⁹Be in the p3/2–p1/2 shell model with a surface delta force, spin 1/2

⁹Be is modelled as two protons and three neutrons outside an inert ⁴He core, in the finite basis of the orbits 0p3/2 and 0p1/2 at ε = 0 and 3 MeV. They interact only through the surface delta force −4πA δ(Ω₁₂), with all radial integrals set to 1 and A = 3 MeV for pairs of isospin 0 and 2 MeV for isospin 1. Bound E, the lowest of the 14 levels with spin I = 1/2.

After allowing for any numerical error, bounds are rounded outwards (lower ones down, upper ones up). Gaps come from the printed numbers.

Diagonal elements of the interaction V, in MeV:
p3/2–p3/2, J = 0…3: −4.00, −3.60, −0.80, −3.60
p3/2–p1/2, J = 1, 2: −6.00, −3.60 (T = 0) and 0, −1.60 (T = 1)
p1/2–p1/2, J = 0, 1: −2.00, −3.00
Between J = 0 pairs in p3/2, p1/2, V ≈ [−4.00, −2.83; −2.83, −2.00].

Average over all determinants of protons (p3/2)², neutrons (p3/2)³. Pair counts times means of the unrounded V, isospin 0 then 1, are 3.75·(−3.600) + 6.25·(−1.333) for p3/2–p3/2. With Σε = 0, this centroid, taken without regard to spin, is −21.83.

H is the sum over 10 pairs of V + (ε₁ + ε₂)/4, whose lowest eigenvalues, with their (J, T), are at least −8.519 (1, 0), −5.577 (0, 1), −3.601 (3, 0) and −2.851 (2, 0). So E ≥ 10·(−8.519) ≥ −85.19. By Sasaki's bound one pair state holds at most (5 − 1)/2 = 2 pairs, so filling the multiplets gives E ≥ 6·(−8.519) + 4·(−5.577) ≥ −73.43.

Minimizing ⟨H⟩ over two-body density matrices that obey necessary conditions gives a lower bound. Coupled to good angular momentum, the matrix has 15 entries, with ⟨I²⟩ = 3/4 and ⟨T²⟩ ≥ 3/4. D, Q and G require ⟨O†O⟩ ≥ 0 for O = aa, a†a† and a†a, and T1 and T2 require ⟨O†O + OO†⟩ ≥ 0 for a†a†a† and a†a†a, in blocks labelled by the rank and isospin of O. Where a row's optimum clearly violates a block not yet imposed, one is named.
conditions | blocks, largest size | E ≥ | gap | violated eigenvalue | time
D | 6, 3 | −47.69 | 189% | G(1, 0): −0.94 | 20 ms
DQ | 12, 3 | −47.69 | 189% | G(1, 0): −0.94 | 20 ms
DG | 14, 4 | −38.29 | 84% | T2(3/2, 1/2): −0.16 | 40 ms
DQG | 20, 4 | −38.29 | 84% | T2(3/2, 1/2): −0.16 | 30 ms
+T1 | 27, 5 | −35.10 | 48% | T2(5/2, 1/2): −0.052 | 50 ms
+T2 | 36, 17 | −35.00 | 47% | – | 90 ms
From above, diagonalization (62 states, 40 ms) gives −30.78. So −35.00 ≤ E ≤ −30.78 MeV, with the lower bound from the +T2 row, whose own certificate isn't printed. Gaps to that upper bound are shares of 8.95 MeV, the trial state's gain below the centroid.

In the trial state, the DQG certificate's squares make up its gap of 7.51 MeV (G 97%, D 3%). Of its 8 G blocks, these matter most. Listed, from unrounded values, are the lowest eigenvalue at the DQ optimum, the MeV lost if the block is dropped, its squares' value in the trial state, and the main transitions in its leading square.
block | eigenvalue | loss | value | transitions
(1, 0) | −0.94 | 4.4 | 2.34 | 59% p1/2→p3/2, 22% p1/2→p1/2, 19% p3/2→p1/2
(1, 1) | −0.37 | 0.76 | 3.40 | 38% p1/2→p3/2, 37% p3/2→p3/2, 21% p3/2→p1/2
(2, 1) | 0.02 | 0.73 | 1.58 | 54% p1/2→p3/2, 36% p3/2→p3/2, 10% p3/2→p1/2

The orbits' occupations (uncertified), and the number of pairs in the fullest J = 0 isotriplet:
optimum | p3/2 | p1/2 | pairs
DQ | 3.69 | 1.31 | 6.00
DQG | 3.75 | 1.25 | 1.23
+T1 | 4.12 | 0.88 | 1.21
+T2 | 4.13 | 0.87 | 1.29
diagonalization | 3.40 | 1.60 | 1.66

The lowest level of each of these spins, with the same H, has these two lower bounds and upper bound:
I | DQG | +T2 | E ≤
1/2 | −38.29 | −35.00 | −30.78
3/2 | −36.89 | −33.76 | −32.55
5/2 | −34.41 | −30.59 | −29.27
7/2 | −29.98 | −25.66 | −23.98
9/2 | −23.86 | −18.77 | −18.56
These figures can't order I = 1/2 against I = 3/2. Above the I = 3/2 level, I = 5/2 lies at 1.96 to 4.49, I = 7/2 lies at 6.89 to 9.78 and I = 9/2 lies at 13.78 to 15.20 MeV.